Finite-size gap criteria for a 4-state chain with a matrix-product ground state

On an infinite chain with the states |0⟩, |1⟩, |2⟩, |3⟩, Ω has amplitudes ⋯A(s₁)A(s₂)⋯, where
A(0) = [[0,0], [0,2]]
A(1) = [[0,1], [2,0]]
A(2) = [[2,0], [0,1]]
A(3) = [[0,2], [0,0]]
In H = Σhᵢ, each h projects 2 adjacent sites on the kernel of their density matrix in Ω. Bound the bulk gap Δ.

All bounds are rounded outwards (lower ones down, upper ones up). The percentage width comes from the printed bounds, as does the percentage after “at least”, which is rounded down.

The entries of A(s₁)A(s₂) give the 2-site states that occur in Ω:
(1,1): 2|11⟩ + 4|22⟩ + 4|31⟩
(1,2): 2|10⟩ + |12⟩ + 2|21⟩ + 4|23⟩ + 4|30⟩ + 2|32⟩
(2,1): 4|01⟩ + 4|12⟩ + 2|21⟩
(2,2): 4|00⟩ + 2|02⟩ + 2|11⟩ + 4|13⟩ + 2|20⟩ + |22⟩
They span 4 of 16 dimensions. Products of length 1 span all 2×2 matrices and 2 sites have exactly 4 zero-energy states. So on any longer stretch those differ only by their end indices, and Ω is the infinite chain's only one. The range of h is the orthogonal complement, spanned by these vectors:
|03⟩
|33⟩
|00⟩ − |13⟩; |02⟩ − |20⟩; |00⟩ − |02⟩ − |20⟩; |00⟩ − 2|11⟩ + |31⟩; |20⟩ − 2|22⟩ + 2|31⟩
|10⟩ − |32⟩; |23⟩ − |30⟩; |10⟩ − |23⟩ + |32⟩; |01⟩ − 2|21⟩ + |23⟩; 2|01⟩ + |10⟩ − 2|12⟩

H² is H plus anticommutators, and only those of overlapping terms can be negative. Projectors obey {h₁,h₂} ≥ −c(h₁ + h₂), where c² is the largest eigenvalue x < 1 of h₁h₂. Its distinct blocks with such an x above 0:
On the 31 states connected to |000⟩ h₁ and h₂ have ranks 23 and 23; (151321x − 21125)²(x − 1)¹⁷ = 0; x = 0.1396
So c ≤ 0.374: H² ≥ (1 − 2c)H gives Δ ≥ 0.252.

Finite-size criteria. Let εₘ be the least nonzero level of m consecutive terms. Here ε₂ ≥ 0.6263, so for weights wⱼ the translates of (Σwⱼhⱼ)² sum to at least ε₂(Σwⱼ)²H/2, by Cauchy–Schwarz. That sum counts the products of terms n apart with weight qₙ = Σwⱼwⱼ₊ₙ. Compared with q₁H², it lacks only products of commuting terms, which are ≥ 0, and h² = h bounds its excess.
Knabe's flat weights: w = (1, 1), q = (2, 1), so H² + H ≥ (2²/2)·0.6263H, and Δ ≥ 0.2526.

The transfer map E(X) = ΣA(s)XA(s)ᵀ is [[4,5], [4,5]] on X₁₁,X₂₂ and [[2,2], [2,2]] on X₁₂,X₂₁. From x²(x − 4)(x − 9) = 0 its top eigenvalue is λ = 9, with left eigenvector L = diag(4, 5) and right R = diag(1, 1). The next in modulus is 4, so the correlation length is 1.23.

One site has density matrix [[20,0,10,0], [0,24,0,8], [10,0,21,0], [0,8,0,16]]/81. A single mode Σₓe^(ikx)(Oₓ − ⟨O⟩)Ω is orthogonal to Ω, so Δ is at most its energy f/S, where f and S are the Fourier sums over all x of ⟨O₀†HOₓ⟩ and of the connected Cₓ = ⟨O₀†Oₓ⟩. Cₓ and S come from unrounded values. The 9 best distinct bounds from the |s⟩⟨t|, with k the best multiple of π/2 or π/3 for each O:
O | ⟨O⟩ | C₀, C₁, C₂ | f | k | S | Δ ≤
|0⟩⟨0| | 20/81 | 0.186, 320/6561, 0 | 0.265 + 0.0925 cos k | 0 | 620/2187 | 1.27
|0⟩⟨1| | 0 | 8/27, 0, 80/6561 | 0.428 − 0.0497 cos k | 0 | 248/729 | 1.12
|0⟩⟨3| | 0 | 16/81, 0, 0 | 8992/31509 − (1280/31509) cos k | 0 | 16/81 | 482/389
|1⟩⟨0| | 0 | 20/81, 0, 80/6561 | 368/1167 − 0.0598 cos k | 0 | 212/729 | 0.879
|1⟩⟨2| | 0 | 7/27, 16/243, 20/729 | 412/1167 + 0.0476 cos k | 0 | 119/243 | 0.819
|2⟩⟨1| | 0 | 8/27, 16/243, 20/729 | 160/389 + 0.0420 cos k | 0 | 128/243 | 0.861
|2⟩⟨3| | 0 | 16/81, 32/729, 64/6561 | 320/1167 + 0.0478 cos k | 0 | 0.320 | 1.01
|3⟩⟨0| | 0 | 20/81, 0, 0 | 0.361 − 0.0508 cos k | 0 | 20/81 | 1.26
|3⟩⟨2| | 0 | 7/27, 32/729, 64/6561 | 0.394 + 0.0534 cos k | 0 | 0.382 | 1.18
Optimizing a plane wave of one tensor B that replaces the A's on 1, 2, 3, 4 sites (12, 48, 192, 768 parameters, 5 s) gives Δ ≤ 0.256185, 0.256185, 0.256185, 0.256185 at k = 0.

The lower bounds from each length follow. A semidefinite program also finds a γ for which H² − γH splits into positive m-term pieces and positive distant products, so Δ ≥ γ.
m | largest matrix | εₘ ≥ | Knabe | unknowns in the program | γ | seconds
2 | 31 | 0.6263 | 0.2526 | 32 | 0.256184 | 0.05
3 | 127 | 0.4728 | 0.2092 | – | not run | 0.02
4 | 511 | 0.3973 | 0.1964 | – | not run | 0.4

So 0.256184 ≤ Δ ≤ 0.256185, a width of under 0.001% of the upper bound. The level ε₄ exceeds Δ by at least 55%.

Multiplying A(1) by t and rebuilding h gives these brackets, from γ on 2 terms and B on 3 sites:
t | correlation length | Δ
1/3 | 1.51 | 0.155 to 0.184
1/2 | 1.03 | 0.318 to 0.336
1 | 1.23 | 0.256 to 0.257
2 | 2.18 | 0.0865 to 0.0962
3 | 3.74 | 0.0188 to 0.0345